Quadrupole sum rules for the m = 0 state of planar hydrogen with flux 1/3, and the bounds that they give

In atomic units and the continuum, H = −½∇² − 1/r in the plane, with an Aharonov–Bohm flux at the origin that shifts each angular momentum m to m + 1/3 (with solutions regular there), and ψ is its nodeless state with m = 0, of energy E = −18/25. The operator W = (x + iy)² raises its angular momentum by 2. Let w be the weights of the normalized Wψ on the levels of H, continuum included, and ω their energies above E, in units of 2|E|. From the sums t_k = Σw/ωᵏ, bound J = Σwω/(ω² + ν²), this channel's part of the response at the imaginary frequency iν with ν = 2; and X = Σww′/(ω + ω′), this channel's dispersion sum for two such systems. Bounds are rounded outwards. Widths are taken from the printed bounds; other table entries, intermediate steps and diagnostics use unrounded values.

With s = 6r/5, the reduced radial function of Wψ is g = s^(17/6) e⁻ˢ, with the moments ⟨s⁻²⟩ = 18/119, ⟨s⁻¹⟩ = 6/17, ⟨s⟩ = 10/3, ⟨s²⟩ = 115/9 and ⟨s³⟩ = 1495/27. In its channel, K = (H − E)/(2|E|) acts as K sʲg = [(j + 2)sʲ⁻¹ − ½j(j + 14/3)sʲ⁻²]g. Its lowest levels are ω₁ = ½(1 − (5/17)²) = 132/289 and ω₂ = ½(1 − (5/23)²) = 252/529, and the continuum starts at ½. Since Kg = 2g/s, t₋₁ = 12/17 and t₋₂ = 72/119.

Inverse powers stay polynomial (Dalgarno–Lewis). Matching from the top power down gives K⁻¹g = (17/36 + s/3)g, K⁻²g = (629/1296 + 37s/108 + s²/12)g and K⁻³g = (30311/46656 + 1783s/3888 + 577s²/4320 + s³/60)g. So t₁ = 17/36 + 10/9 = 19/12, t₂ = ‖K⁻¹g‖²/‖g‖² = 289/1296 + 85/81 + 115/81 = 1163/432, and likewise t₃ = 74771/15552, t₄ = 4981427/559872 and t₅ = 340899191/20155392. All sums to t₁₈ take 31 ms in exact arithmetic. They are moments in u = 1/ω, which lies between 0 and 289/132. Gauss's rule with k free nodes matches 2k moments, and Radau's, with one more node fixed, matches 2k + 1. If a function's next derivative keeps one sign, so does the error of either.

J is the integral of v/(1 + 4v) over v = u², with weights wω whose moments are t₋₁, t₁, t₃, …; these rules are its Padé approximants. The mean is t₁/t₋₁ = 323/144, and the function is concave, so J ≤ (19/12)/(1 + 323/36) = 57/359 ≈ 0.1588. The odd derivatives are positive, so a node at v = 0 gives a lower bound, with no use of the gap. The other node is t₃/t₁ = 74771/24624, so J ≥ (19/12)/(1 + 74771/6156) = 9747/80927 ≈ 0.1204. This holds although the power series in ν diverges beyond ω₁ = 132/289.
k | last sum used | Radau | Gauss | width/J
1 | t₃ | 0.120 | 0.159 | 26%
2 | t₇ | 0.141 | 0.153 | 8.0%
3 | t₁₁ | 0.1467 | 0.1508 | 2.7%
4 | t₁₅ | 0.1483 | 0.1499 | 1.1%
The closed-form spectrum gives J = 0.149193 to six digits (uncertified).

For X, the kernel uu′/(u + u′) has negative even derivatives in each variable, so Gauss's rule for w is too high. That for wω, with the kernel u²u′²/(u + u′), is too low. One node each gives 1/(2t₋₁) = 17/24 ≤ X ≤ t₁/2 = 19/24. Two nodes for w are the roots of 851/432 − 53u/18 + u², with 0.3750 at 1.028 and 0.6250 at 1.917. So X ≤ 0.3750²×0.51389 + 2×0.3750×0.6250×0.66903 + 0.6250²×0.95833 ≈ 0.7603. For wω they are 0.3030 at 0.8564 and 0.4029 at 1.838.
k | last sum used | lower | upper | width/X
1 | t₁ | 0.708 | 0.792 | 11%
2 | t₃ | 0.7573 | 0.7603 | 0.40%
3 | t₅ | 0.75914 | 0.75927 | 0.017%
4 | t₇ | 0.7592237 | 0.7592302 | 0.00086%
5 | t₉ | 0.75922773 | 0.75922816 | 5.7×10⁻⁵%
The closed-form spectrum gives X = 0.759228 to six digits (uncertified).